Spectral gap of a quantum graph with 13 vertices and 20 wires

The wires are AB, AF, AJ, BC, BL, CD, CM, DE, DF, DG, DI, EF, EG, EK, FI, GH, HJ, HK, IJ, JK of length 1. The Hamiltonian is −d²/dx², with ψ continuous and outgoing slopes that add up to zero at each vertex, so λ₁ = 0. Bound the gap λ₂. Does an extra wire raise it or lower it?

Bounds are rounded outwards (lower ones down, upper ones up). Percentages and ratios come from the printed bounds.

Cutting BL or CM disconnects the graph, so rearrangement compares it only with an interval of the same length 20 (Nicaise): λ₂ ≥ π²/400 ≥ 0.0246.

From above, take ψ linear on each wire, with A = 2, B = 9, C = 8, D = −1, E = −3, F = −1, G = −4, H = −5, I = −2, J = −3, K = −5, L = 12, M = 10.

wire | ℓ | ∫ψ′² | ∫ψ | ∫ψ²
AB | 1 | 49 | 11/2 | 103/3
AF | 1 | 9 | 1/2 | 1
AJ | 1 | 25 | −1/2 | 7/3
BC | 1 | 1 | 17/2 | 217/3
BL | 1 | 9 | 21/2 | 111
CD | 1 | 81 | 7/2 | 19
CM | 1 | 4 | 9 | 244/3
DE | 1 | 4 | −2 | 13/3
DF | 1 | 0 | −1 | 1
DG | 1 | 9 | −5/2 | 7
DI | 1 | 1 | −3/2 | 7/3
EF | 1 | 4 | −2 | 13/3
EG | 1 | 1 | −7/2 | 37/3
EK | 1 | 4 | −4 | 49/3
FI | 1 | 1 | −3/2 | 7/3
GH | 1 | 1 | −9/2 | 61/3
HJ | 1 | 4 | −4 | 49/3
HK | 1 | 0 | −5 | 25
IJ | 1 | 1 | −5/2 | 19/3
JK | 1 | 4 | −4 | 49/3
all | 20 | 212 | −1 | 1367/3

With its mean removed, λ₂ ≤ 212/(1367/3 − (−1)²/20) = 12720/27337 ≤ 0.4654.

On all such functions, ∫ψ′² − 0.45∫ψ² has the diagonal (2.55, 2.55, 2.55, 4.25, 3.4, 3.4, 2.55, 2.55, 2.55, 3.4, 2.55, 0.85, 0.85) and the off-diagonals −1.075 for ℓ = 1. Of its pivots 2.55, 2.10, 2.00, 3.67, 3.09, 1.77, 1.05, 1.45, −2.19, 6.85, 3.46, 0.218, 0.043, one is negative, so these functions' gap exceeds 0.45. The rest of a general ψ vanishes at the vertices, adds its energy without a cross term, and costs at least π². By Cauchy–Schwarz, 1/λ₂ ≤ 1/0.45 + 1/π², so λ₂ ≥ 0.4303. Dividing the wires into equal elements, the same two arguments give:

length | nodes | lower | upper | width/upper | time
1 | 13 | 0.439 | 0.461 | 4.8% | 2 ms
1/2 | 33 | 0.4426 | 0.4478 | 1.2% | 3 ms
1/4 | 73 | 0.4433 | 0.4447 | 0.31% | 7 ms
1/8 | 153 | 0.44353 | 0.44385 | 0.072% | 20 ms

On a wire of length ℓ, a solution of energy k² is fixed by its end values, which allows an exact count. The number of levels below k² is Σ⌊kℓ/π⌋ plus the number of negative Gaussian pivots of the vertex matrix with diagonal Σ cot kℓ and off-diagonals −1/sin kℓ.

Here every kℓ is below π, so only the pivots count.

k | pivots, A to M | count
0.66602 | 3.82, 3.13, 2.98, 5.48, 4.61, 2.61, 1.51, 2.08, −4.08, 9.56, 5.04, 0.308, 5.5×10⁻⁵ | 1
0.66603 | 3.82, 3.13, 2.98, 5.48, 4.61, 2.61, 1.51, 2.08, −4.08, 9.56, 5.04, 0.308, −4.1×10⁻⁵ | 2

The count alone gives 0.443582 ≤ λ₂ ≤ 0.443596, and its lower bound is 18 times the first one.

An extra wire adds both a connection and some length. The same count is repeated for four of the 78 pairs of vertices, starting where the trial ψ differs most.

added | ℓ | trial ψ at its vertices | new λ₂ ≥ | new λ₂ ≤ | change of midpoint
HL | 1 | −5, 12 | 0.64431 | 0.64432 | +45%
HL | 3 | −5, 12 | 0.44973 | 0.44974 | +1.4%
HL | 8 | −5, 12 | 0.14047 | 0.14048 | −68%
BI | 1 | 9, −2 | 0.55665 | 0.55667 | +25%
BI | 3 | 9, −2 | 0.43159 | 0.43160 | −2.7%
BI | 8 | 9, −2 | 0.16572 | 0.16573 | −63%
DK | 1 | −1, −5 | 0.45533 | 0.45534 | +2.6%
DK | 3 | −1, −5 | 0.42369 | 0.42370 | −4.5%
DK | 8 | −1, −5 | 0.17706 | 0.17707 | −60%
BM | 1 | 9, 10 | 0.37234 | 0.37235 | −16%
BM | 3 | 9, 10 | 0.26066 | 0.26067 | −41%
BM | 8 | 9, 10 | 0.11334 | 0.11335 | −74%

Among these, the largest rise is 45%, for HL of length 1, and the largest fall is 74%, for BM of length 8.